Effective mass along ∇x from the ground state's density, in a tetragonal lattice with space group P4bm

In the infinite continuum, H = −∇² + (∇²√ρ)/√ρ has ground state √ρ, where

ρ = 1 − 0.35 C₁ − 0.25 C₂ + 0.3 C₃
C₁ = cos z
C₂ = sin z
C₃ = sin 2x sin y cos z − sin x sin 2y cos z

The coordinates are the phases of the reciprocal basis vectors, in which ∇² = ∂x² + ∂y² + 1.5∂z². For small k along ∇x the lowest band is φ|k|². Bound φ = m/m*, which is also a mean-field condensate's superfluid fraction at this density.

Bounds are rounded outwards (lower ones down, upper ones up). Percentages come from the printed numbers.

For periodic u, the state √ρ exp(iκ(x + u)) has energy κ²J, where J = ⟨ρ|∇(x + u)|²⟩ is a mean over the cell. The best u is exact to order κ², so φ = min J. Subdividing the cell proves 0.15 ≤ ρ ≤ 1.85, so φ ≥ 0.15. By Cauchy–Schwarz, any conserved current also gives a lower bound. A uniform one gives φ ≥ 1/⟨1/ρ⟩ ≥ 0.85, and straight streamlines (Leggett) the mean of each line's harmonic mean, φ ≥ 0.97. At fixed x, ρ averages to 1, so no u(x) improves on φ ≤ 1.

Any u has a residual r = ∇·ρ∇(x + u), and correcting it would lower J by exactly ⟨r (−∇·ρ∇)⁻¹ r⟩. Replacing ρ there by its extremes puts the minimum between J − R/0.15 and J − R/1.85, where R = ⟨r (−∇²)⁻¹ r⟩. These 24 waves are needed, with −∇²f = tf:

wave | t | mean square
f₁ = cos 2x sin y cos z | 6.5 | 1/8
f₂ = cos x sin 2y cos z | 6.5 | 1/8
f₃ = sin x cos y | 2 | 1/4
f₄ = sin 2x | 4 | 1/2
f₅ = cos 2x sin y | 5 | 1/4
f₆ = cos x sin 2y | 5 | 1/4
f₇ = sin x cos y cos 2z | 8 | 1/8
f₈ = sin 3x cos y | 10 | 1/4
f₉ = sin 2x cos 2z | 10 | 1/4
f₁₀ = sin x cos 3y | 10 | 1/4
f₁₁ = cos 2x sin y sin 2z | 11 | 1/8
f₁₂ = cos 2x sin y cos 2z | 11 | 1/8
f₁₃ = cos x sin 2y sin 2z | 11 | 1/8
f₁₄ = cos x sin 2y cos 2z | 11 | 1/8
f₁₅ = sin 4x | 16 | 1/2
f₁₆ = sin 3x cos y cos 2z | 16 | 1/8
f₁₇ = sin x cos 3y cos 2z | 16 | 1/8
f₁₈ = sin 3x cos 3y | 18 | 1/4
f₁₉ = sin 4x cos 2y | 20 | 1/4
f₂₀ = sin 2x cos 4y | 20 | 1/4
f₂₁ = sin 4x cos 2z | 22 | 1/4
f₂₂ = sin 3x cos 3y cos 2z | 24 | 1/8
f₂₃ = sin 4x cos 2y cos 2z | 26 | 1/8
f₂₄ = sin 2x cos 4y cos 2z | 26 | 1/8

∇x·∇C₁ = 0, ∇x·∇C₂ = 0 and ∇x·∇C₃ = 2 f₁ − f₂. So u = 0 has r = 0.6 f₁ − 0.3 f₂ and R = 0.6²×(1/8)/6.5 + 0.3²×(1/8)/6.5 ≈ 0.008654, giving 0.9423 ≤ φ ≤ 0.9954, which gains nothing from below. Next vary u in f₁ and f₂.

−∇·(C₁∇f₁) = (5/2) f₅ + 4 f₁₂
−∇·(C₂∇f₁) = 4 f₁₁
−∇·(C₃∇f₁) = (1/8) f₃ + (1/2) f₇ − (5/8) f₈ − (5/8) f₁₀ + f₁₅ − f₁₆ − f₁₇ + (9/8) f₁₈ − (5/4) f₁₉ + (11/8) f₂₁ + (3/2) f₂₂ − (13/8) f₂₃
−∇·(C₁∇f₂) = (5/2) f₆ + 4 f₁₄
−∇·(C₂∇f₂) = 4 f₁₃
−∇·(C₃∇f₂) = (1/8) f₃ − (1/4) f₄ + (1/2) f₇ + (5/8) f₈ − (5/8) f₉ − (5/8) f₁₀ + f₁₆ − f₁₇ − (9/8) f₁₈ + (5/4) f₂₀ − (3/2) f₂₂ + (13/8) f₂₄

With coefficients c₁ and c₂, J = 1 − 0.15 c₁ + 0.075 c₂ + 0.8125 c₁² + 0.8125 c₂². Near its minimum, u = 0.092 f₁ − 0.046 f₂ has J ≈ 0.99135 and
r = 0.002 f₁ − 0.001 f₂ − 0.001725 f₃ − 0.00345 f₄ + 0.0805 f₅ − 0.04025 f₆ − 0.0069 f₇ + 0.025875 f₈ − 0.008625 f₉ + 0.008625 f₁₀ + 0.092 f₁₁ + 0.1288 f₁₂ − 0.046 f₁₃ − 0.0644 f₁₄ − 0.0276 f₁₅ + 0.0414 f₁₆ + 0.0138 f₁₇ − 0.046575 f₁₈ + 0.0345 f₁₉ + 0.01725 f₂₀ − 0.03795 f₂₁ − 0.0621 f₂₂ + 0.04485 f₂₃ + 0.022425 f₂₄.
Then R ≈ 0.000920 (its largest parts being 35% from f₅, 20% from f₁₂ and 10% from f₁₁), so 0.9852 ≤ φ ≤ 0.9909. The best u has the symmetry of ∇x·∇ρ, and all such waves up to a cutoff give:

symmetrized waves in u | J ≤ | φ ≥ | φ ≤ | width/(1 − φ) | time
15 with t ≤ 6.5 | 0.9910 | 0.9870 | 0.9906 | 36% | 2 ms
33 with t ≤ 11 | 0.9905 | 0.9890 | 0.9904 | 14% | 2 ms
75 with t ≤ 19 | 0.99033 | 0.98949 | 0.99026 | 7.8% | 6 ms
167 with t ≤ 33.5 | 0.990154 | 0.990068 | 0.990147 | 0.80% | 24 ms
368 with t ≤ 57.5 | 0.990134 | 0.990120 | 0.990133 | 0.13% | 26 ms

So 1.009965 ≤ m*/m ≤ 1.009979. Second order in ρ − 1 gives 1 − 0.008654, which is provably too high, by about 12% of 1 − φ. Along ∇z, φ lies in [0.89488, 0.89490], so that direction is heavier.

Changing the modulation gives:

ρ | second order | certified φ
1 − 0.175 C₁ − 0.125 C₂ + 0.15 C₃ | 0.99784 | [0.99777, 0.99778]
1 − 0.25 C₂ + 0.3 C₃ | 0.99135 | [0.99104, 0.99105]
1 − 0.35 C₁ + 0.3 C₃ | 0.99135 | [0.99032, 0.99034]
1 − 0.35 C₁ − 0.25 C₂ | 1 | 1